Weighted Anderson clusters for the spin-(3/2, ½, ½) Heisenberg double sawtooth chain

Each cell n ∈ ℤ has spins aₙ, bₙ and cₙ of lengths 3/2, ½ and ½ (ħ = 1), and

H = Σₙ [aₙ·bₙ + aₙ·cₙ + bₙ·aₙ₊₁ + cₙ·aₙ₊₁ + 1.5 aₙ·aₙ₊₁].

Bound the ground-state energy per cell, e, by sharing each coupling among its copies in a finite cluster, equally and then optimally.

Gaps come from the printed, rounded bounds.

If the translates of K add up to H, then e is at least K's lowest level. All bounds are verified and rounded outwards. On the consecutive sites a₁, b₁, c₁, a₂ (written a₁…a₂), equal shares give

K = a₁·b₁ + a₁·c₁ + b₁·a₂ + c₁·a₂ + (3/2) a₁·a₂.

For total spin 0, with a₁ + b₁ of length 1 or 2, the matrix is [[−95/16, −√15/16], [−√15/16, −93/16]]. The sectors of K begin at −6.125 for total spin 0 (2 multiplets), −5.625 for 1 (4), −3.125 for 2 (4), 0.875 for 3 (3) and 6.375 for 4 (1). So e ≥ −6.125.

On a₁…c₂, equal shares give

K = (1/2) (a₁·b₁ + a₂·b₂ + a₁·c₁ + a₂·c₂) + b₁·a₂ + c₁·a₂ + (3/2) a₁·a₂.

The lowest sectors of K begin at −5.625 for total spin 0 (6 multiplets), −6.209 for 1 (14), −6.703 for 2 (15) and −3.656 for 3 (11). So e ≥ −6.703.

The lowest multiplet has ⟨a₁·b₁⟩ = 0.72 and ⟨a₂·b₂⟩ = −0.72; ⟨a₁·c₁⟩ = 0.72 and ⟨a₂·c₂⟩ = −0.72. To first order, moving part of a positive coupling to a copy with a higher mean raises the level. Optimizing and rounding gives

K = 0.8 a₁·b₁ + 0.2 a₂·b₂ + 0.8 a₁·c₁ + 0.2 a₂·c₂ + b₁·a₂ + c₁·a₂ + 1.5 a₁·a₂.

The lowest sectors of K begin at −5.925 for total spin 0, −6.0381 for 1, −5.919 for 2 and −3.240 for 3. So e ≥ −6.039. This cluster's −6.038 in the table below uses the shares before rounding.

Matrix-product states of bond dimension χ give e ≤ −4.456 (χ = 2), −4.616 (χ = 4), −4.726 (χ = 8), −4.765 (χ = 16), −4.773 (χ = 32) and −4.776 (χ = 48). For 10 of the 18 clusters tried, picked by their results, the table has the lower bound with equal shares, that level's total spin, and the bound with optimized shares. A gap is the distance to −4.776 as a fraction of |e| ≈ 4.776.

cluster | spins | states | equal shares | total spin | gap | optimized | gap | time
a₁…a₂ | 4 | 64 | −6.125 | 0 | 28% | −6.125 | 28% | 0.01 s
a₁…b₂ | 5 | 128 | −6.456 | ½ | 35% | −6.105 | 28% | 0.03 s
a₁…c₂ | 6 | 256 | −6.703 | 2 | 40% | −6.038 | 26% | 0.04 s
b₁…b₃ | 7 | 512 | −6.911 | ½ | 45% | −6.037 | 26% | 0.1 s
c₁…c₃ | 7 | 512 | −6.911 | ½ | 45% | −6.037 | 26% | 0.1 s
a₁…a₃ | 7 | 1024 | −5.287 | ½ | 11% | −5.093 | 6.6% | 0.1 s
a₁…b₃ | 8 | 2048 | −5.635 | 0 | 18% | −5.093 | 6.6% | 0.4 s
c₁…b₄ | 9 | 4096 | −6.023 | ½ | 26% | −5.093 | 6.6% | 2 s
a₁…a₄ | 10 | 16384 | −5.163 | 1 | 8.1% | −5.003 | 4.8% | 2 s
b₁…c₄ | 11 | 16384 | −6.020 | ½ | 26% | −5.093 | 6.6% | 34 s

So −5.003 ≤ e ≤ −4.776. The lower bound comes from the row a₁…a₄, whose shares are listed below. Optimized, a₁…a₃ already beats the −5.163 of ten spins with equal shares. The cluster b₁…b₃, which cuts a₁·b₁, a₁·c₁, a₁·a₂ on the left and a₃·c₃, b₃·a₄, a₃·a₄ on the right, leaves an optimized gap of 1.261, which is 4.0 times the 0.317 of a₁…a₃, which cuts b₀·a₁, c₀·a₁, a₀·a₁ on the left and a₃·b₃, a₃·c₃, a₃·a₄ on the right. On a₁…a₃ optimizing gains 0.194. With the rest kept equal, reweighting aₙ·bₙ, aₙ·cₙ, bₙ·aₙ₊₁ and cₙ·aₙ₊₁ alone recovers over 99.9% of the unrounded gain; aₙ·aₙ₊₁ alone, under 0.1%.

On a₁…a₄, the rounded shares below, listed from left to right, prove e ≥ −5.003. At the optimum, some state of the lowest level gives all copies of a term one mean. The means are uncertified.

term | copies' means at equal shares | new shares | common mean at the optimum | trial state
aₙ·bₙ | −0.53, −0.24, −0.22 | 0.18, 0.55, 0.27 | −0.321 | −0.311
aₙ·cₙ | −0.53, −0.24, −0.22 | 0.18, 0.55, 0.27 | −0.321 | −0.310
bₙ·aₙ₊₁ | −0.22, −0.24, −0.53 | 0.27, 0.55, 0.18 | −0.320 | −0.310
cₙ·aₙ₊₁ | −0.22, −0.24, −0.53 | 0.27, 0.55, 0.18 | −0.320 | −0.311
aₙ·aₙ₊₁ | −2.68, −2.31, −2.68 | 0.38, 0.74, 0.38 | −2.480 | −2.356

Periodic rings have the uncertified energies per cell −4.3958 for 3 cells (above [−5.003, −4.776]) and −4.9263 for 4 (inside).

With coupling J on aₙ·aₙ₊₁, the cluster a₁…c₂ has these rounded best shares. The upper bounds use χ ≤ 16.

J | equal-share bound | shares of aₙ·bₙ | aₙ·cₙ | e ≥ | e ≤
0.375 | −3.674 | 1, 0 | 1, 0 | −3.28125 | −3.169
0.75 | −4.380 | 0.75, 0.25 | 0.75, 0.25 | −4.022 | −3.377
2.25 | −9.245 | 1, 0 | 1, 0 | −8.4375 | −6.656
3 | −11.885 | 1, 0 | 1, 0 | −11.25 | −8.678